Handy–Bessis bounds for the well x⁶ + 3x⁵ − x² + x

A particle on the whole line has H = p² + V, with V = x⁶ + 3x⁵ − x² + x and ħ = 2m = 1. Bound the lowest level, E₀.

Bounds, including derived ones, are rounded outwards (lower ones down, upper ones up). Widths come from the printed numbers.

The lowest state has no node, so μₜ = ∫xᵗψ dx are the moments of a positive measure. For a test function h, (H − E)h = R with
  R = −h″ + (x⁶ + 3x⁵ − x² + x − E)h.
At E = E₀, ∫Rψ dx = 0. Taking h = xᵗ gives
  μₜ₊₆ + 3μₜ₊₅ − μₜ₊₂ + μₜ₊₁ − Eμₜ − t(t − 1)μₜ₋₂ = 0
With μ₀ = 1, in terms of E, μ₁, μ₂, μ₃, μ₄ and μ₅,
  μ₆ = E − μ₁ + μ₂ − 3μ₅
  μ₇ = −3E + 3μ₁ + Eμ₁ − 4μ₂ + μ₃ + 9μ₅
  μ₈ = 2 + 9E − 9μ₁ − 3Eμ₁ + 12μ₂ + Eμ₂ − 4μ₃ + μ₄ − 27μ₅
  μ₉ = −6 − 27E + 33μ₁ + 9Eμ₁ − 36μ₂ − 3Eμ₂ + 12μ₃ + Eμ₃ − 4μ₄ + 82μ₅

Their Hankel matrix must be positive. For instance,
  μ₄μ₆ − μ₅² = Eμ₄ − μ₁μ₄ + μ₂μ₄ − 3μ₄μ₅ − μ₅² ≥ 0
Where that fails, some h has R > 0, which the integral above forbids at E₀. At E = −53,
  h = x⁴ + 10x³ + 37x² + 60.1x + 36.38
  h″ = 12x² + 60x + 74
  R = x¹⁰ + 13x⁹ + 67x⁸ + 171.1x⁷ + 215.68x⁶ + 100.14x⁵ + 26x⁴ + 506.9x³ + 1972.72x² + 3161.68x + 1854.14
R is positive, with minimum 0.11 at x ≈ −2.53. As h > 0 too, the local energy E + R/h exceeds E, and E₀ > −53 (Barta).
At E = −43,
  h = x⁸ + 15x⁷ + 94x⁶ + 320x⁵ + 647x⁴ + 805.8x³ + 633.6x² + 322.6x + 93.02
  h″ = 56x⁶ + 630x⁵ + 2820x⁴ + 6400x³ + 7764x² + 4834.8x + 1267.2
  R = x¹⁴ + 18x¹³ + 139x¹² + 602x¹¹ + 1606x¹⁰ + 2732.8x⁹ + 3015x⁸ + 2642.4x⁷ + 4719.82x⁶ + 13250.26x⁵ + 25173.2x⁴ + 28560.4x³ + 19710.38x² + 9130.02x + 2732.66
R is positive, with minimum 0.14 at x ≈ −2.18. Here h changes sign at x ≈ −2.99 and −1.89. Kept only where h < 0, so that hR < 0, the test function is a trial state of energy below E, so E₀ < −43.
The table has the best bounds found as more moments are used, each with an exactly checked h. Diagonalization guides the search for E. The interval's width is relative to the first excitation energy, E₁ − E₀ ≈ 19.5.

moments up to | matrix size | E₀ | width | seconds
x⁶ | 4 | ≥ −57.7 | — | 0.02
x⁸ | 5 | ≥ −57.7 | — | 0.03
x¹⁰ | 6 | ≥ −51.4 | — | 0.03
x¹² | 7 | [−50.4, −36.6] | 0.71 | 0.04
x¹⁴ | 8 | [−49.2, −44.4] | 0.25 | 0.05
x¹⁶ | 9 | [−47.6, −44.8] | 0.14 | 0.05
x²⁰ | 11 | [−47.22, −46.60] | 0.032 | 0.08
x²⁴ | 13 | [−46.94, −46.76] | 0.0092 | 0.1
x²⁸ | 15 | [−46.869, −46.825] | 0.0023 | 0.2
x³² | 17 | [−46.861, −46.8501] | 5.6×10⁻⁴ | 0.3
x⁴⁰ | 21 | [−46.85346, −46.85293] | 2.7×10⁻⁵ | 0.5

Any positive factor may multiply both the measure and the test function, which changes the recursion. With moments up to x²⁰, and factors scaled to the diagonalized state's size:

factor | E₀ | width
exp(−0.02x²) | [−47.24, −46.61] | 0.032
exp(−0.04x²) | [−47.25, −46.63] | 0.032
exp(−0.1x²) | [−47.27, −46.65] | 0.032
exp(−0.0014x⁴) | [−47.22, −46.62] | 0.031
exp(−0.003x⁴) | [−47.22, −46.65] | 0.029
exp(−0.01x⁴) | [−47.16, −46.71] | 0.023

With the factor exp(−0.01x⁴),
  R = −h″ + 0.08x³h′ + (0.9984x⁶ + 3x⁵ − 0.88x² + x − E)h
  0.9984μₜ₊₆ + 3μₜ₊₅ + 0.08(t − 11)μₜ₊₂ + μₜ₊₁ − Eμₜ − t(t − 1)μₜ₋₂ = 0
At E = −50,
  h = x⁶ + 11x⁵ + 48x⁴ + 107x³ + 132x² + 90.99x + 30.38
  h′ = 6x⁵ + 55x⁴ + 192x³ + 321x² + 264x + 90.99
  h″ = 30x⁴ + 220x³ + 576x² + 642x + 264
  R = 0.9984x¹² + 13.9824x¹¹ + 80.9232x¹⁰ + 250.8288x⁹ + 452.3888x⁸ + 482.564416x⁷ + 337.421392x⁶ + 620.66x⁵ + 2381.96x⁴ + 5189.208x³ + 6088.2556x² + 3937.88x + 1255
R is positive, with minimum 0.025 at x ≈ −2.53. Also h > 0, so E₀ > −50.
At E = −45,
  h = x⁸ + 17x⁷ + 124x⁶ + 507x⁵ + 1272.1x⁴ + 2008.9x³ + 1954.5x² + 1074.87x + 257.274
  h′ = 8x⁷ + 119x⁶ + 744x⁵ + 2535x⁴ + 5088.4x³ + 6026.7x² + 3909x + 1074.87
  h″ = 56x⁶ + 714x⁵ + 3720x⁴ + 10140x³ + 15265.2x² + 12053.4x + 3909
  R = 0.9984x¹⁴ + 19.9728x¹³ + 174.8016x¹² + 878.1888x¹¹ + 2790.82464x¹⁰ + 5817.54576x⁹ + 7990.4728x⁸ + 7582.290208x⁷ + 8800.0963616x⁶ + 22859.226x⁵ + 54126.16x⁴ + 81355.104x³ + 73535.76888x² + 36573.024x + 7668.33
R is positive, with minimum 0.014 at x ≈ −2.74. Here h changes sign at x ≈ −3.07 and −1.83, so E₀ < −45.

moments up to | E₀ with this factor | width | seconds
x⁶ | ≥ −57.4 | — | 0.02
x⁸ | [−56.6, 66.6] | 6.3 | 0.05
x¹⁰ | [−52.0, −12.0] | 2.1 | 0.05
x¹² | [−49.2, −35.8] | 0.69 | 0.05
x¹⁴ | [−49.0, −45.4] | 0.18 | 0.06
x¹⁶ | [−47.6, −45.5] | 0.11 | 0.06
x²⁰ | [−47.16, −46.71] | 0.023 | 0.08
x²⁴ | [−46.887, −46.77] | 0.0060 | 0.1
x²⁸ | [−46.870, −46.843] | 0.0014 | 0.2
x³² | [−46.8561, −46.8502] | 3.0×10⁻⁴ | 0.2
x⁴⁰ | [−46.85336, −46.85310] | 1.3×10⁻⁵ | 0.5

Let E* be the lowest level for V = x⁶ + 1.5x⁵ − x² + x. With test functions exp(−0.01x⁴) h,
  R = −h″ + 0.08x³h′ + (0.9984x⁶ + 1.5x⁵ − 0.88x² + x − E)h
  0.9984μₜ₊₆ + 1.5μₜ₊₅ + 0.08(t − 11)μₜ₊₂ + μₜ₊₁ − Eμₜ − t(t − 1)μₜ₋₂ = 0
  μ₆ = (1250E − 1250μ₁ + 1100μ₂ − 1875μ₅)/1248
  μ₇ = (−781250E + 781250μ₁ + 520000Eμ₁ − 1207500μ₂ + 416000μ₃ + 1171875μ₅)/519168
At E = −1.6,
  h = x⁶ + x⁵ − 6x⁴ + 10x² − 10x + 14.4
  h′ = 6x⁵ + 5x⁴ − 24x³ + 20x − 10
  h″ = 30x⁴ + 20x³ − 72x² + 20
  R = 0.9984x¹² + 2.4984x¹¹ − 4.4904x¹⁰ − 9x⁹ + 9.584x⁸ + 5.536x⁷ + 5.33696x⁶ + 17.2x⁵ − 46.8x⁴ − 2x³ + 65.328x² − 1.6x + 3.04
R is positive, with minimum 1.3 at x ≈ −1.40. Also h > 0, so E* > −1.6.
At E = 1,
  h = x⁶ + 4x⁵ − 10x⁴ − 40x³ + 80x² + 100x − 170
  h′ = 6x⁵ + 20x⁴ − 40x³ − 120x² + 160x + 100
  h″ = 30x⁴ + 80x³ − 120x² − 240x + 160
  R = 0.9984x¹² + 5.4936x¹¹ − 3.984x¹⁰ − 54.936x⁹ + 19.472x⁸ + 218.92x⁷ − 11.128x⁶ − 243.4x⁵ − 117.6x⁴ − 40x³ + 289.6x² − 30x + 10
R is positive, with minimum 9.2 at x ≈ 0.0525. Here h changes sign at x ≈ −1.82 and 1.32, so E* < 1.
Moments up to x⁴⁰ put E* in [−0.784318, −0.7843095], and E* − E₀ in [46.068782, 46.069051].